The scattering length of the potential 1/(1 + r)¹⁰ in the s wave, bounded by its Born series

In the continuum in three dimensions, H = −∇² + g v(r) (ħ = 1, mass ½), with v(r) = 1/(1 + r)¹⁰. At zero energy and ℓ = 0 the radial function R approaches 1 − a/r. How tightly do N Born terms confine a at g = −86 and g = 2500, and what changes with v multiplied by 1/(1 + r)²?

Bounds are rounded outwards (lower ones down, upper ones up), as is the limit on the eigenvalues x, but coefficients in formulas go to the nearest. Percentages, except shares of μ, come from the printed numbers.

Expand r R = Σ(−g)ⁿfₙ from the free solution f₀ = y − 1, where y = 1 + r. Later orders are bounded and solve −fₙ₊₁″ = v fₙ with fₙ₊₁(0) = 0. Then a = m₀g − m₁g² + m₂g³ − …, with mₙ = fₙ₊₁(∞).

v f₀ = 1/y⁹ − 1/y¹⁰
f₁ = 1/252 − 1/(56y⁷) + 1/(72y⁸)
m₀ = 1/252 ≈ 0.003968254
v f₁ = 1/(252y¹⁰) − 1/(56y¹⁷) + 1/(72y¹⁸)
f₂ = 7/220320 − 1/(18144y⁸) + 1/(13440y¹⁵) − 1/(19584y¹⁶)
m₁ = 7/220320 ≈ 0.00003177197
v f₂ = 7/(220320y¹⁰) − 1/(18144y¹⁸) + 1/(13440y²⁵) − 1/(19584y²⁶)
f₃ = 263/912124800 − 7/(15863040y⁸) + 1/(4935168y¹⁶) − 1/(7418880y²³) + 1/(11750400y²⁴)
m₂ = 263/912124800 ≈ 2.883377×10⁻⁷
m₃ ≈ 2.664772×10⁻⁹, m₄ ≈ 2.470966×10⁻¹¹, m₅ ≈ 2.292762×10⁻¹³, m₆ ≈ 2.127693×10⁻¹⁵

These are moments of a positive measure μ on the eigenvalues x of the Birman–Schwinger kernel K = √v (−∇²)⁻¹ √v, and a = ∫ g dμ/(1 + gx). Here Tr K = 1/72 ≈ 0.013889 and Tr K² = 1/11016 ≈ 0.000090777, which exceeds each x², so 0 < x < 1/104. For g > −104, Jensen's inequality for dμ shows that (g/252)/(1 + 49g/6120) is below a for repulsion and above it for attraction. For x dμ it gives a ≤ g/252 − (7g²/220320)/(1 + 263g/28980). For (1 − 104x)dμ, whose mean is (m₁ − 104m₂)/(m₀ − 104m₁) = 2849/1059840, it gives a ≥ 0.000921625g/(1 + 2849g/1059840) + (19773g/6490124)/(1 + g/104). With m₀m₂ − m₁² = 13/96482534400, m₀m₃ − m₁m₂ ≈ 1.4134×10⁻¹² and m₁m₃ − m₂² ≈ 1.5264×10⁻¹⁵, the two-point Gauss rule sharpens the first formula to (g/252 + 9.85556×10⁻⁶ g²)/(1 + 16741g/1595880 + 0.0000113286g²). Decimals are shown rounded, while these formulas, the Born sums and the bounds use unrounded ones. The tables use such rules for N moments, fixing nodes at the ends of the range as needed (Radau, Lobatto), and gaps are relative to a as found by direct integration.

At g = −86 the sector has no bound state, since 86 < 104:
N | Born sum | lower | upper | gap
1 | −0.3413 | −1.98 | −0.34 | 111%
2 | −0.5763 | −1.70 | −1.09 | 41%
3 | −0.7597 | −1.62 | −1.411 | 14%
4 | −0.9054 | −1.562 | −1.4775 | 5.7%
5 | −1.022 | −1.494 | −1.48091 | 0.88%
6 | −1.114 | −1.48188 | −1.4810900 | 0.053%
7 | −1.188 | −1.481114 | −1.48109428 | 0.0013%
Direct integration (uncertified) gives −1.48109440, so the four-term sum misses by 39% and the Gauss rule by 0.24%.

At g = 2500 the series diverges, its radius being below m₀/m₁ ≈ 124.9:
N | Born sum | lower | upper | gap
1 | 9.921 | 0.396 | 9.93 | 1150%
2 | −188.7 | 0.472 | 1.99 | 183%
3 | 4317 | 0.602 | 1.538 | 113%
4 | −99780 | 0.729 | 1.349 | 75%
5 | 2313000 | 0.739 | 0.907 | 20%
6 | −5.366×10⁷ | 0.814 | 0.899 | 10%
7 | 1.245×10⁹ | 0.815 | 0.8361 | 2.5%
Direct integration (uncertified) gives 0.8295, so the upper bound has 84% of the slack at N = 4.

With v multiplied by 1/(1 + r)²:
v f₀ = 1/y¹¹ − 1/y¹²
f₁ = 1/495 − 1/(90y⁹) + 1/(110y¹⁰)
m₀ = 1/495 ≈ 0.002020202
v f₁ = 1/(495y¹²) − 1/(90y²¹) + 1/(110y²²)
f₂ = 13/1206975 − 1/(54450y¹⁰) + 1/(34200y¹⁹) − 1/(46200y²⁰)
m₁ = 13/1206975 ≈ 0.00001077073
m₂ = 608/9422980875, m₃ ≈ 3.931071×10⁻¹⁰
Now Tr K = 1/110 ≈ 0.0090909 and Tr K² = 1/25410 ≈ 0.000039355, so 0 < x < 1/159. For g > −159, 0.000418225g/(1 + 0.00166275g) + 0.00160198g/(1 + g/159) ≤ a ≤ g/495 − (13g²/1206975)/(1 + 11552g/1928355). At g = −86 that is −0.3421 ≤ a ≤ −0.3380, around the integrated −0.339779, a gap of 1.2% instead of 14%. The Gauss rule (g/495 + 3.20263×10⁻⁶ g²)/(1 + 0.00691681g + 4.93813×10⁻⁶ g²) gives a ≤ −0.339729. Numerically, the largest x is 1/163.5 instead of 1/107.8, and its share of μ 85% instead of 84%.